Stability against breakup of a negative biexciton with hole mass 1 and electron masses 3, 2 and 2

Five point charges move in continuous three-dimensional space, with H = Σ pᵢ²/2mᵢ + Σᵢ<ⱼ qᵢqⱼ/rᵢⱼ and ħ = 1. Particles 1 to 5 have charges −1, −1, −1, +1, +1 and masses 3, 2, 2, 1, 1. E is the bottom of the spectrum, at zero total momentum, with identical particles symmetric in space. Labels such as 14 name groups of particles. Is there a bound state, and by how much?

All bounds are rounded outwards (lower ones down, upper ones up). Percentages come from the printed numbers and, except the first trial function's, are rounded down.

By the HVZ theorem the continuum starts at the lowest breakup into two fragments. A trial energy proves binding only against lower bounds on those. A fragment with no attraction counts as 0, and a pair with attraction −g/r and ν = 1/mᵢ + 1/mⱼ has −g²/(2ν). Triples are bounded below by a verified local energy (Barta) or by their pairs, and quadruples by a splitting into triples or by H₂'s clamped-nuclei curve. Upper bounds come from Gaussians or from their own breakups. Rounded outwards:
14, 15: g = 1, ν = 4/3, energy −0.375
24, 25, 34, 35: g = 1, ν = 1.5, energy [−0.33334, −0.33333]
124, 125, 134, 135: [−0.38386, −0.38134], at least 1.6% below its pair 14
145: [−0.39500, −0.39213], at least 4.5% below its pair 14
234, 235: [−0.35441, −0.35268], at least 5.8% below its pair 24
245, 345: [−0.35044, −0.34837], at least 4.5% below its pair 24
1234, 1235: [−0.53330, −0.38134]
1245, 1345: [−0.81578, −0.73697]
2345: [−0.76020, −0.69142]

The breakups, up to symmetry, are:
fragments | their charges | energy
1245 + 3 | 0, −1 | [−0.81578, −0.73697]
234 + 15 | −1, 0 | [−0.72941, −0.72768]
124 + 35 | −1, 0 | [−0.71720, −0.71467]
2345 + 1 | 0, −1 | [−0.76020, −0.69142]
145 + 23 | +1, −2 | [−0.39500, −0.39213]
1234 + 5 | −2, +1 | [−0.53330, −0.38134]
245 + 13 | +1, −2 | [−0.35044, −0.34837]
123 + 45 | −3, +2 | 0
The threshold is in [−0.81578, −0.73697].

A first trial function is exp(−Σ aᵢⱼrᵢⱼ²), with a₁₄ = a₁₅ = 0.065, a₂₄ = a₂₅ = a₃₄ = a₃₅ = 0.025 and the rest zero. Its kinetic energy is (3/2)Σaν ≈ (3/2)(2 × 0.065 × 4/3 + 4 × 0.025 × 1.5) ≈ 0.485. Each ⟨1/r⟩ is √(8/(πΩ)), where Ω is the pair's resistance in a network of conductances aᵢⱼ: Ω₁₂ = Ω₁₃ = 27.69, Ω₁₄ = Ω₁₅ = 12.04, Ω₂₃ = 40.00, Ω₂₄ = Ω₂₅ = Ω₃₄ = Ω₃₅ = 24.35, Ω₄₅ = 17.39. The potential energy is 2 × 0.3033 − 2 × 0.4599 + 0.2523 − 4 × 0.3234 + 0.3827 ≈ −0.972. The total, about −0.487, is 40% short of −0.81578.

Sums of such Gaussians, symmetrized and with every aᵢⱼ locally optimized as a random search adds terms, under a growing cap on their widths, give in ball arithmetic the upper bounds U. Margins are relative, and rounded down.
Gaussians | U | margin below −0.81578 | below −0.73697 (no proof) | seconds
1 | −0.618 | −24.3% | −16.2% | 0.03
4 | −0.723 | −11.4% | −1.90% | 0.1
12 | −0.766 | −6.11% | 3.93% | 0.5
35 | −0.78002 | −4.39% | 5.84% | 1.6
100 | −0.78304 | −4.02% | 6.25% | 6.2
300 | −0.78357 | −3.95% | 6.32% | 37

The best U is 0.047 below the fragments' own upper bound, but two upper bounds prove nothing. Binding stays unproved until 1245 + 3 can be shown to lie above −0.78357. A separate splitting of H into triples gives E ≥ −1.2221, so the binding energy is at most 0.486.

In the last trial state (⟨1/r⟩ is rounded so as to raise the energy, and ⟨r⟩ is uncertified):
pairs | qᵢqⱼ | ⟨1/r⟩ | ⟨r⟩ | ⟨r⟩ of the pair alone
12, 13 | +1 | 0.29084 | 4.32 | –
14, 15 | −1 | 0.51603 | 3.10 | 2.00
23 | +1 | 0.25890 | 4.83 | –
24, 25, 34, 35 | −1 | 0.42602 | 3.69 | 2.25
45 | +1 | 0.32846 | 3.95 | –